Delsarte–Yudin and Cohn–Woo three-point bounds for 46 axes on ℝP⁹ with the Riesz repulsion 1/r^(3/2)

N = 46 undirected axes in ℝ¹⁰ act as classical particles. Two at an angle θ have the distance r = sin θ. The energy E sums 1/r^(3/2) over all 1035 pairs, and E₀ is its minimum.

Bounds are rounded outwards (lower ones down, upper ones up). The percentages that pairs and triples leave or close come from the printed bounds.

With t = cos²θ, a pair has f(t) = 1/(1 − t)^(3/4). The zonal polynomials of ℝP⁹ are P₁ = (10t − 1)/9, P₂ = (56t² − 24t + 1)/33, P₃ = (1344t³ − 1120t² + 210t − 5)/429, P₄ = (8448t⁴ − 10752t³ + 4032t² − 448t + 7)/1287, … By the addition theorem, each structure factor S_k = 1 + (1/23) Σ_pairs P_k(t) is a sum of squares. For h = Σ c_k P_k,
E = 1058 c₀ − 23 h(1) + Σ_pairs (f − h) + 23 Σ_(k≥1) c_k S_k,
so E₀ ≥ 1058 c₀ − 23 h(1) if h ≤ f and c₁, c₂, … ≥ 0.

Where should h touch f? The uniform moments are ⟨t^j⟩ = 1/10, 1/40, … If S₁ to S_m vanished, a particle's 45 partners would have Σ t^j = 46⟨t^j⟩ − 1 = 18/5, 3/20, … up to j = m. Rule m, the Gauss or Radau quadrature for these sums, puts w partners at each root t of a polynomial. As f's derivatives are nonnegative, its Hermite interpolant there is an h ≤ f. Each has c_k ≥ 0, and proves E₀ ≥ 23 Σ w f. The last column is the rule's own 1 + Σ w P_(m+1)(t), which no real configuration can make negative. All entries are calculated from the unrounded t and w.
m | polynomial | t (w) | f(t) | lower bound | S_(m+1)
1 | 25t − 2 | 2/25 (45) | 1.065 | 1101.79 | 0.23
At m = 2 the rule needs w = −41 at t = 0. Rule 1 has S₃ = 1.6, S₄ = 0.71, S₅ = 1.1, S₆ = 0.98, S₇ = 0.98, and nothing negative up to k = 12, so by duality those degrees add nothing.

The tangent at t = 0.08 is, to 5 decimals,
h = 1.06453 + 0.86783(t − 0.08)
= 0.99511 + 0.86783t
= 1.08189 + 0.78104 P₁.
Here f − h = (t − 0.08)² f⁽²⁾(ξ)/2 ≥ 0, h(1) = 1.86293 and E₀ ≥ 1101.7.

Rule 1 needs equiangular axes with Σ_z (x·z)(z·y) = (23/5) x·y. Among the 44 triangles on a pair, positive minus negative products of cosines would number (13/5)/√t = 9.1924, so 26.5962 would be positive, which isn't an integer. About one particle, each of its partners would see others at azimuthal cosines 0.22 (×26.596), −0.394 (×17.404), so (from the unrounded values) their structure factors on S⁸ would start 0, 0, 0.3, 0.22, 1.71, 1.51.

For three distinct particles x, y, z let u = x·y, v = x·z, p = y·z − uv and q = (1 − u²)(1 − v²). The zonal polynomials of the azimuths about x become Q₀ = 1, Q₁ = p, Q₂ = (9p² − q)/8, Q₃ = (11p³ − 3pq)/8, Q₄ = (143p⁴ − 66p²q + 3q²)/80, Q₅ = (39p⁵ − 26p³q + 3pq²)/16, … Averaged over triples, for i, j of the parity of k, M_k[i, j] = 44⟨u^i v^j Q_k⟩ + ⟨u^(i+j) (1 − u²)^k⟩ is positive semidefinite, by the same addition theorem, and the Gram determinant requires q ≥ p². A semidefinite program adds this up to total degree D, and interval arithmetic verifies its bound (D = 20 lost precision and is left out).
D | moments | nearest shells t (w) with w > 0.06, uncertified | lower bound | seconds
8 | 14 | 0.08 (45) | no gain | 0.08
12 | 33 | 0.08 (45) | no gain | 0.1
16 | 63 | 0.08 (45) | no gain | 0.5

The best of 1000 numerical descents has, numerically, 46 inequivalent sites, with t from 2×10⁻⁶ to 0.158. Its verified energy gives 1101.79 ≤ E₀ ≤ 1102.81. Random positions average 1140.06, so the correlation energy (the amount that the upper bound saves) is 37.25. Pairs alone leave 2.7% of the correlation energy. Triples close 0% of that at D = 8, 0% at D = 12 and 0% at D = 16, leaving 2.7%.